Ground-state phase diagram of the Ising model on the Shastry–Sutherland lattice

The infinite Shastry–Sutherland lattice has sites (1,−2), (−2,−1), (2,1), (−1,2), repeated with periods (6,0) and (0,6), with metric R² = x² + y². Each site has a spin σ = ±1, and H = Σ J σᵢσⱼ, counting each pair once, with couplings labelled by symmetry class.

class | R² | example | pairs per site
1 | 8 | (4,−1) to (2,1) | 1/2
2 | 10 | (2,1) to (−1,2) | 2
3 | 20 | (−2,−1) to (2,1) | 1
9 | 72 | (1,−2) to (−5,4) | 1

Bound the ground-state energy per site, E₀, for all real J₁, J₂, J₃ and J₉.

With spatial averages C = ⟨σᵢσⱼ⟩, the energy per site is E = (1/2)J₁C₁ + 2J₂C₂ + J₃C₃ + J₉C₉. An inequality that holds in every state of a small cluster can be averaged over all the cluster's symmetry images. That makes it a linear constraint on these moments in any configuration, periodic or not. Below, a, b, c, … are the values on a cluster's sites, in order, and brackets give the classes of their pairs.

On the right triangle a (1,−2), b (2,1), c (−1,2) [ab, bc in class 2; ac in 3], ⟨(a−b+c)²⟩ = 3 − 4C₂ + 2C₃ ≥ 1, as the sum is odd, so L₁ = 1 − 2C₂ + C₃ ≥ 0.
On the triangle a (−2,−1), b (2,1), c (4,5) [ab, bc in 3; ac in 9], (a−b+c)² ≥ 1 gives L₂ = 1 − 2C₃ + C₉ ≥ 0.
On the sites of L₂, (a+b+c)² ≥ 1 gives L₃ = 1 + 2C₃ + C₉ ≥ 0.
On the sites of L₁, (a+b+c)² ≥ 1 gives L₄ = 1 + 2C₂ + C₃ ≥ 0.
On (2,1), (−1,2), (1,4) [bc in 1; ab, ac in 2], (b+c−a)² ≥ 1 gives L₅ = 1 + C₁ − 2C₂ ≥ 0.
On the sites of L₅, (a+b+c)² ≥ 1 gives L₆ = 1 + C₁ + 2C₂ ≥ 0.
On a (4,−1), b (2,1), c (−1,2), d (5,−4) [ab in 1; bc, da in 2; cd in 9], one of a = b, b = c, c ≠ d, d = a must fail. Their failure rates obey (1 − C₁)/2 + 2(1 − C₂)/2 + (1 + C₉)/2 ≥ 1, or L₇ = 2 − C₁ − 2C₂ + C₉ ≥ 0.
On the sites of L₇, one of a = b, b ≠ c, c ≠ d, d ≠ a must fail. Their failure rates obey (1 − C₁)/2 + 2(1 + C₂)/2 + (1 + C₉)/2 ≥ 1, or L₈ = 2 − C₁ + 2C₂ + C₉ ≥ 0.
On a (1,−2), b (7,−2), c (−2,−1), d (4,−1), e (2,1), f (−1,2), g (5,2), k (1,4), l (4,5), add these lines, whose means follow the arrows:
  −(de + fk) → −2C₁
  −(ac + ae + bd + cf + eg + ek + gl + kl) → −8C₂
  2gk + af + bg + ce + el → 6C₃
  bk + cl → 2C₉
  ab − fg → 0, in a further class 6, with R² = 36
Over 2⁹ states the least sum is −6, so L₉ = 3 − C₁ − 4C₂ + 3C₃ + C₉ ≥ 0.
On the sites of L₉, add:
  −(de + fk) → −2C₁
  ac + ae + bd + cf + eg + ek + gl + kl → 8C₂
  2gk + af + bg + ce + el → 6C₃
  bk + cl → 2C₉
  ab − fg → 0, in class 6
Over 2⁹ states the least sum is −6, so L₁₀ = 3 − C₁ + 4C₂ + 3C₃ + C₉ ≥ 0.

These, with the obvious 1 − C₁ ≥ 0 and 1 − C₉ ≥ 0, enclose a polytope with 13 vertices. As E is linear, its least value at a vertex bounds E₀ from below.

vertex | k with Lₖ = 0 | C₁ | C₂ | C₃ | C₉ | E
I | 1, 2, 5, 7 | 1 | 1 | 1 | 1 | (J₁ + 4J₂ + 2J₃ + 2J₉)/2
II | 2, 4, 6, 8 | 1 | −1 | 1 | 1 | (J₁ − 4J₂ + 2J₃ + 2J₉)/2
III | 1, 3, 4, 5, 6 | −1 | 0 | −1 | 1 | (2J₉ − J₁ − 2J₃)/2
IV | 2, 3, 7, 8 | 1 | 0 | 0 | −1 | (J₁ − 2J₉)/2
V | 1, 3, 4, 9, 10 | 1 | 0 | −1 | 1 | (J₁ − 2J₃ + 2J₉)/2
VI | 1, 2, 3, 5, 7, 9 | 0 | 1/2 | 0 | −1 | J₂ − J₉
VII | 2, 3, 4, 6, 8, 10 | 0 | −1/2 | 0 | −1 | −J₂ − J₉
VIII | 2, 5, 6 | −1 | 0 | 1 | 1 | (2J₃ + 2J₉ − J₁)/2
IX | 2, 3, 5, 6 | −1 | 0 | 0 | −1 | (−J₁ − 2J₉)/2
X | 1, 7, 9 | 1 | 1/2 | 0 | 0 | (J₁ + 2J₂)/2
XI | 4, 8, 10 | 1 | −1/2 | 0 | 0 | (J₁ − 2J₂)/2
XII | 3, 7, 9 | 1 | 1/5 | −1/5 | −3/5 | (5J₁ + 4J₂ − 2J₃ − 6J₉)/10
XIII | 3, 8, 10 | 1 | −1/5 | −1/5 | −3/5 | (5J₁ − 4J₂ − 2J₃ − 6J₉)/10

Periodic structures realize these:
I: σ = +1 everywhere.
II: σ = −1 only where x ≡ 0 mod 2 (4-site cell).
III: σ = −1 only where y ≡ 2 mod 3 (4-site cell).
IV: σ = −1 only where y ≡ 1, 2, 4, 11 mod 12 (8-site cell).
V: σ = −1 only where x − y ≡ 1 mod 4 (8-site cell).
VI: σ = −1 only where y ≡ 1, 2, 4, 5 mod 12 (8-site cell).
VII: σ = −1 only where y ≡ 1, 4, 8, 11 mod 12 (8-site cell).
VIII: σ = −1 only where 3x + y ≡ 1, 11 mod 12 (8-site cell).
IX: σ = −1 only where y ≡ 0, 3 mod 4 (8-site cell).
X: σ = −1 only where x − y ≡ 1, 3, 5, 7, 9, 11 mod 24 (16-site cell).
XI: σ = −1 only where x − y ≡ 1, 5, 7, 11, 15, 21 mod 24 (16-site cell).
XII: σ = −1 only where 4x + 3y ≡ 1, 2, 4, 5, 7, 16, 20, 29 mod 30 (20-site cell).
XIII: σ = −1 only where 4x + 3y ≡ 1, 2, 5, 7, 14, 16, 23, 25, 28, 29 mod 30 (20-site cell).

As all 13 are realized, the bound is always exact. A realized vertex is a ground state wherever no adjacent vertex (in brackets) is lower, for example:
XI: J₃ + J₉ ≥ J₂ (II), J₂ + J₉ ≥ J₃ (V), J₁ + 2J₉ ≤ 0 (VII), 3J₂ ≥ J₃ + 3J₉ (XIII).
XII: J₃ ≥ 2J₂ + 2J₉ (IV), 4J₉ ≥ J₂ + 2J₃ (V), 6J₂ + 2J₃ ≥ 5J₁ + 4J₉ (VI), 3J₂ + J₃ + 3J₉ ≥ 0 (X).
XIII: 2J₂ + J₃ ≥ 2J₉ (IV), J₂ + 4J₉ ≥ 2J₃ (V), 2J₃ ≥ 5J₁ + 6J₂ + 4J₉ (VII), J₃ + 3J₉ ≥ 3J₂ (XI).

The last table starts from the box in which each moment has its own range, and admits the Lₖ by cluster size. It counts the region's vertices and those that a structure realizes. The searches whose results were kept took 0.6 s.

inequalities | vertices | realized | relative volume
none | 16 | 2 | 5.78
up to 3 sites | 10 | 8 | 1.02
up to 4 sites | 11 | 9 | 1.004
up to 9 sites | 13 | 13 | 1.000